Temple and Schur bounds for Ni₃ as a triangle

All 3 sites are Ni²⁺ (s = 1). H = Σ J Sᵢ·Sⱼ over 3 bonds (model values, cm⁻¹):
J = 16 on 1–2
J = 14 on 2–3
J = 8 on 1–3
Bound E(S), the lowest energy of total spin S, and find the ground state's spin.

Bounds are rounded outwards (lower ones down, upper ones up), and the squared elements w and the terms of Schur's sum are rounded up. Errors and differences come from the printed numbers.

With S(…) summing spins, H is H₀ = 8 S₁·S₃ + 14 S(1,3)·S₂ plus V = 2 S₁·S₂. If S(1,3) has spin a, H₀ has Kambe's levels ε = −3 a(a+1) + 7 S(S+1) − 30. Also 2 S₁·S₂ ≥ −2×1×(1 + 1) = −4.

By Weyl, a sector's nth level is at least its nth ε − 4; ρ is this bound for n = 2. Its first Kambe state has ⟨H⟩ = η ≥ E, where each bond of V adds J × projection factors × the dot product of the groups it joins. V's squared elements w to other states follow from 6j symbols, and only nonzero ones are listed. Temple gives E ≥ η − Σw/(ρ − η) if η < ρ. The Schur complement gives E ≥ L if L < ρ and Σ w/(ε − 4 − L) ≤ η − L.

S = 1, 3 multiplets: a = 2 at ε = −34, 1 at −22, 0 at −16.
  η = −34 + 2×(1/2)×(−3) = −37, and ρ = −26.
  To a = 1 at −22: w = 2²×5/12 < 1.667
  Temple: E ≥ −37 − 1.667/11 ≥ −37.152.
  Schur: L = −37.15 works, as 1.667/11.15 ≤ 0.1496 ≤ 0.15.

S = 0, 1 multiplet: a = 1 at ε = −36.
  η = −36 + 2×(1/2)×(−2) = −38, which is E.

Diagonalization certifies −37.12019 ≤ E(1) ≤ −37.12018. Errors from that upper end, relative to η − E ≈ −37 + 37.12018 = 0.12018, with Schur and Ritz keeping the lowest Kambe states exactly:
  Weyl: ≥ −38 (732%)
  Temple: ≥ −37.152 (26%)
  1 state: ≥ −37.15 (25%), ≤ −37 (100%)
  2 states: ≥ −37.12070 (0.43%), ≤ −37.1180 (1.8%)
Second-order perturbation theory, −37 − 1.667/12 ≈ −37.139, is too low by 16% of η − E.

For other spins Weyl gives E(2) ≥ −10 from a = 2, E(3) ≥ 32 from a = 2. So S = 0 is lowest, by between −37.12019 + 38 = 0.87981 and −37.12018 + 38 = 0.87982 cm⁻¹.